A one-dimensional atom A₂BC with contact forces

The real line holds two bosons A of mass 4 and charge −1, one particle B of mass 1 and charge −1 and a fixed centre C of charge 4. H = Σpᵢ²/2mᵢ + Σgᵢⱼδ(xᵢ − xⱼ) over six pairs (ħ = 1), with the charges' products g(AA) = 1, g(AB) = 1, g(AC) = −4 and g(BC) = −4. Is A₂BC stable, and where is the bottom E of its spectrum?

Decimal bounds, including those on the margin of stability, are rounded outwards (lower ones down, upper ones up). Percentages come from the printed bounds.

A pair of reduced mass μ has the cusp exp(−κ|x|), with κ = −μg: κ(AA) = −1 × 2 = −2, κ(AB) = −1 × 4/5 = −4/5, κ(AC) = 4 × 4 = 16 and κ(BC) = 4 × 1 = 4. So AC is bound at −½ × 16 × 4 = −32 and BC is bound at −½ × 4 × 4 = −8.

Share each particle's kinetic energy equally among its attractive pairs (one for A, one for B), which then have reduced masses μ(AC) = 4 and μ(BC) = 1. Dropping the AA and AB repulsion leaves E ≥ −Σμg²/2 = −72.

Barta: E is at least the least Hψ/ψ of any positive ψ. The product ψ of the six cusps cancels every δ, and decays in each gap at the rate a = Σκ of the pairs spanning it. With vᵢ = −∂ᵢ ln ψ/mᵢ, the six orderings up to reflection have
ordering | a | v | Hψ/ψ = −Σ½mv² | probability, rounded to sum to 1
AABC | 66/5, 152/5, 36 | −33/10, −43/10, −28/5, 0 | −1089/50 − 1849/50 − 392/25 = −1861/25 | 0.0170
AACB | 66/5, 152/5, 12/5 | −33/10, −43/10, 0, 12/5 | −1089/50 − 1849/50 − 72/25 = −1541/25 | 0.2550
ABAC | 66/5, 86/5, 36 | −33/10, −4, −47/10, 0 | −1089/50 − 8 − 2209/50 = −1849/25 | 0.0300
ABCA | 66/5, 86/5, 66/5 | −33/10, −4, 0, 33/10 | −1089/50 − 8 − 1089/50 = −1289/25 | 0.0820
ACAB | 66/5, 86/5, 12/5 | −33/10, 0, 37/10, 12/5 | −1089/50 − 1369/50 − 72/25 = −1301/25 | 0.4507
BAAC | 12/5, 86/5, 36 | −12/5, −37/10, −47/10, 0 | −72/25 − 1369/50 − 2209/50 = −1861/25 | 0.1653
The least value, in AABC and BAAC, proves E ≥ −1861/25 = −74.4400. The probabilities go as 1/Πa, and averaging with their unrounded values gives E ≤ −274465/4637 ≤ −59.1902.

The v need not be a gradient. Squaring ∂ᵢ + mᵢvᵢ proves E ≥ −max Σ½mv² whenever the separation speeds of two neighbours, before and after their exchange, add up to at least −2g: −2 for AA, −2 for AB, 8 for AC and 8 for BC. The centre C keeps v = 0. The optimum rounds to this, with v reversed and negated in mirror images.
ordering | v | Σ½mv²
AABC | −2.82, −3.82, −5.37, 0 | 59.50805
AACB | −3.21, −4.21, 0, 2.63 | 59.51485
ABAC | −2.92, −3.76, −4.21, 0 | 59.5698
ABCA | −3.38, −4, 0, 3.79 | 59.577
ACAB | −3.74, 0, 3.79, 2.41 | 59.60745
BAAC | −2.1, −3.26, −4.26, 0 | 59.7554
In ACAB, for instance, AC has 3.74 + 4.26 = 8 with CAAB, CA has 3.79 + 4.21 = 8 with AACB and AB has −1.38 − 0.62 = −2 with ACBA. Hence E ≥ −59.7554.

For an upper bound, let the rate in a gap depend freely on the two groups that it separates: a = 13.8 for A–ABC, 2.5 for B–A₂C, 34.7 for C–A₂B, 30.3 for A₂–BC and 17.4 for AB–AC.
ordering | probability, rounded to sum to 1 | v | Σ½mv² | contacts Σga
AABC | 0.0182 | −3.45, −4.125, −4.4, 0 | 67.52 | 13.8 + 30.3 − 138.8 = −94.7
AACB | 0.2534 | −3.45, −4.125, 0, 2.5 | 60.96 | 13.8 − 121.2 − 10 = −117.4
ABAC | 0.0318 | −3.45, −3.6, −4.325, 0 | 67.70 | 13.8 + 17.4 − 138.8 = −107.6
ABCA | 0.0799 | −3.45, −3.6, 0, 3.45 | 54.09 | 13.8 − 69.6 − 55.2 = −111
ACAB | 0.4412 | −3.45, 0, 3.725, 2.5 | 54.68 | −55.2 − 69.6 + 2.5 = −122.3
BAAC | 0.1755 | −2.5, −3.725, −4.325, 0 | 68.29 | 2.5 + 17.4 − 138.8 = −118.9
The unrounded entries give E ≤ −59.3271, and sums of 3, 8 and 24 such functions, with identical particles told apart and then symmetrized, give −59.3792, −59.4202 and −59.4430 (1.0 s).

Against E ≤ −59.4430, relative gaps are 21% for shared kinetic energy, 25% for Barta and 0.28% for the unrounded v, whose bound is −59.6078 (10 ms). Dropping the AA repulsion lowers that to −66.781. Dropping the AB repulsion lowers that to −64.740. Uncertified, the optimum's multipliers (and the trial state) give probability 0.423 (0.436) to ACAB, 0.250 (0.250) to AACB and 0.197 (0.186) to BAAC, the trial state's three likeliest orderings, while ⟨δ⟩ is 6.42 (6.68) for AA, 1.97 (2.02) for AB, 14.88 (14.90) for AC and 2.63 (2.62) for BC.

The same bound on the fragments gives thresholds of at least −56.7512 for B + A₂C, at least −37.1359 for A + ABC, −32 for AB + AC, −8 for A₂ + BC and 0 for C + A₂B. So A₂BC is stable, by at least 2.6918, or about 4.5% of |E|.